Counting the bound states of a regularized Yukawa well

In the continuum in three dimensions, H = −∇² + V(r) (ħ = 1, mass ½), with V(r) = −80(e^(−r) − e^(−3r))/r. For E = 0, −10 and −40, limit the number N(ℓ) of levels below E with angular momentum ℓ, and the total Σ(2ℓ + 1)N(ℓ).

Limits and their constants are rounded outwards to the digits shown (lower ones down, upper ones up), before being turned into whole counts. The tables' limits and the percentages come from the printed numbers.

In t = ln r, N(ℓ) counts the levels of −d²/dt² − q below −λ², where λ = ℓ + ½ and q = r²(E − V). At E = 0, q = 80r(1 − e^(−2r))e^(−r), which peaks at r ≈ 1.2. As q ≤ 26.31 ≤ 5.5², only ℓ ≤ 4 can count (Hardy). Each nodal interval needs its own share of ∫q₊^p dt, where q₊ = max(q, 0) (Bargmann for p = 1, otherwise Glaser–Martin–Grosse–Thirring):
∫q₊ dt = 160/3 ≈ 53.333, times 1/2, gives N ≤ 26.67/λ
∫q₊² dt = 8800/9 ≈ 977.78, times 3/16, gives N ≤ 183.4/λ³
∫q₊⁴ dt = 1425088/3 ≈ 475030, times 945/8192, gives N ≤ 54800/λ⁷
∫√q₊ dt ≈ 15.150, times 2/π, gives N ≤ 9.65, as V is monotonic (Calogero–Cohn)
Solvable wells in t, with y ∝ r^b, give both limits. Morse's c + A(2y − y²) has ⌈(√A − √(λ² − c))/|b| − ½⌉ levels. Pöschl and Teller's c + Ay/(1 + y)² has ⌈(√(A + b²/4) − 2√(λ² − c))/b − ½⌉ levels. A negative count means none. Interval arithmetic proves:
(a) Aimed at ℓ = 3, y = √(r/1.3) allows q ≥ −42.87 + 68(2y − y²), so N ≥ ⌈15.992 − 2√(λ² + 42.87)⌉.
(b) Aimed at ℓ = 0, y = (r/0.99)^(3/2) allows q ≥ −5.1 + 104y/(1 + y)², so N ≥ ⌈6.317 − 4√(λ² + 5.1)/3⌉.
(c) Aimed at ℓ = 3, y = (r/1.2)² allows q ≤ 3.75 + 92y/(1 + y)², so N ≤ ⌈4.322 − √(λ² − 3.75)⌉ for λ² > 3.75.
(d) Aimed at ℓ = 0, y = r² allows q ≤ 0.02 + 140y/(1 + y)², so N ≤ ⌈5.438 − √(λ² − 0.02)⌉.
The table has the three integral limits that depend on λ, which are to be rounded down, and the lettered ones, which are to be rounded up. Then come the range that all the limits prove, Calogero and Cohn's included, and the true N from a validated node count.
ℓ | p=1 | p=2 | p=4 | (a) | (b) | (c) | (d) | proved | N
0 | 53.4 | 1470 | 7020000 | 2.85 | 3.23 | none | 4.96 | 4–5 | 5
1 | 17.8 | 54.4 | 3210 | 2.55 | 2.70 | none | 3.95 | 3–4 | 4
2 | 10.7 | 11.8 | 89.8 | 1.97 | 1.82 | 2.75 | 2.95 | 2–3 | 3
3 | 7.62 | 4.28 | 8.52 | 1.14 | 0.76 | 1.41 | 1.95 | 2 | 2
4 | 5.93 | 2.02 | 1.47 | 0.10 | −0.40 | 0.26 | 0.95 | 1 | 1
The total, 55, is bracketed by 4 + 9 + 10 + 14 + 9 = 46 and 5 + 12 + 15 + 14 + 9 = 55. For ℓ ≤ 4, Bargmann alone allows 248, and all the integrals 118. Numerically, as λ rises from ½, N drops at λ ≈ 0.57, 1.73, 2.78, 3.76 and 4.69. These have Σλ ≈ 13.53 and Σλ³ ≈ 183.2, which are 51% and 99.9% of their Lieb–Thirring limits, 26.67 and 183.4.

At E = −10, q = 10r(−r + 8e^(−r) − 8e^(−3r)), which peaks at r ≈ 0.82 and vanishes at 1.58. As q ≤ 16.57 ≤ 4.5², only ℓ ≤ 3 can count. The integrals are about 24.606, 285.77, 55419 and 8.8264, so N ≤ 12.31/λ, 53.59/λ³, 6393/λ⁷ and 5.62.
(a) Aimed at ℓ = 2, y = r/0.82 allows q ≥ −6.76 + 23(2y − y²), so N ≥ ⌈4.295 − √(λ² + 6.76)⌉.
(b) Aimed at ℓ = 0, y = (r/0.87)^(5/4) allows q ≥ −1.12 + 17(2y − y²), so N ≥ ⌈2.798 − 4√(λ² + 1.12)/5⌉.
(c) Aimed at ℓ = 2, y = (r/0.72)³ allows q ≤ 3.12 + 64y/(1 + y)², so N ≤ ⌈2.214 − 2√(λ² − 3.12)/3⌉ for λ² > 3.12.
(d) Aimed at ℓ = 0, y = (r/0.76)² allows q ≤ 0.08 + 68y/(1 + y)², so N ≤ ⌈3.654 − √(λ² − 0.08)⌉.
ℓ | p=1 | p=2 | p=4 | (a) | (b) | (c) | (d) | proved | N
0 | 24.7 | 429 | 819000 | 1.64 | 1.86 | none | 3.25 | 2–4 | 3
1 | 8.21 | 15.9 | 375 | 1.29 | 1.32 | none | 2.19 | 2–3 | 2
2 | 4.93 | 3.43 | 10.5 | 0.68 | 0.62 | 1.04 | 1.18 | 1–2 | 1
3 | 3.52 | 1.25 | 0.994 | −0.07 | −0.13 | 0.20 | 0.17 | 0 | 0
The total, 14, is bracketed by 2 + 6 + 5 = 13 and 4 + 9 + 10 = 23.

At E = −40, q = 40r(−r + 2e^(−r) − 2e^(−3r)), which peaks at r ≈ 0.44 and vanishes at 0.738. As q ≤ 5.53 ≤ 2.5², only ℓ ≤ 1 can count. The integrals are about 7.1086, 27.007, 575.55 and 4.5359, so N ≤ 3.555/λ, 5.064/λ³, 66.40/λ⁷ and 2.89.
(a) Aimed at ℓ = 1, y = (r/0.44)^(5/4) allows q ≥ −1.5 + 6.9(2y − y²), so N ≥ ⌈1.601 − 4√(λ² + 1.5)/5⌉.
(b) Aimed at ℓ = 0, y = (r/0.44)^(3/2) allows q ≥ −0.25 + 5.6(2y − y²), so N ≥ ⌈1.077 − 2√(λ² + 0.25)/3⌉.
(c) Aimed at ℓ = 1, y = (r/0.4)³ allows q ≤ 0.82 + 20.4y/(1 + y)², so N ≤ ⌈1.087 − 2√(λ² − 0.82)/3⌉ for λ² > 0.82.
(d) Aimed at ℓ = 0, y = (r/0.37)^(5/2) allows q ≤ 0.12 + 24.4y/(1 + y)², so N ≤ ⌈1.539 − 4√(λ² − 0.12)/5⌉.
ℓ | p=1 | p=2 | p=4 | (a) | (b) | (c) | (d) | proved | N
0 | 7.11 | 40.6 | 8500 | 0.54 | 0.60 | none | 1.26 | 1–2 | 1
1 | 2.37 | 1.51 | 3.89 | 0.05 | 0.02 | 0.29 | 0.38 | 1 | 1
The total, 4, is bracketed by 1 + 3 = 4 and 2 + 3 = 5.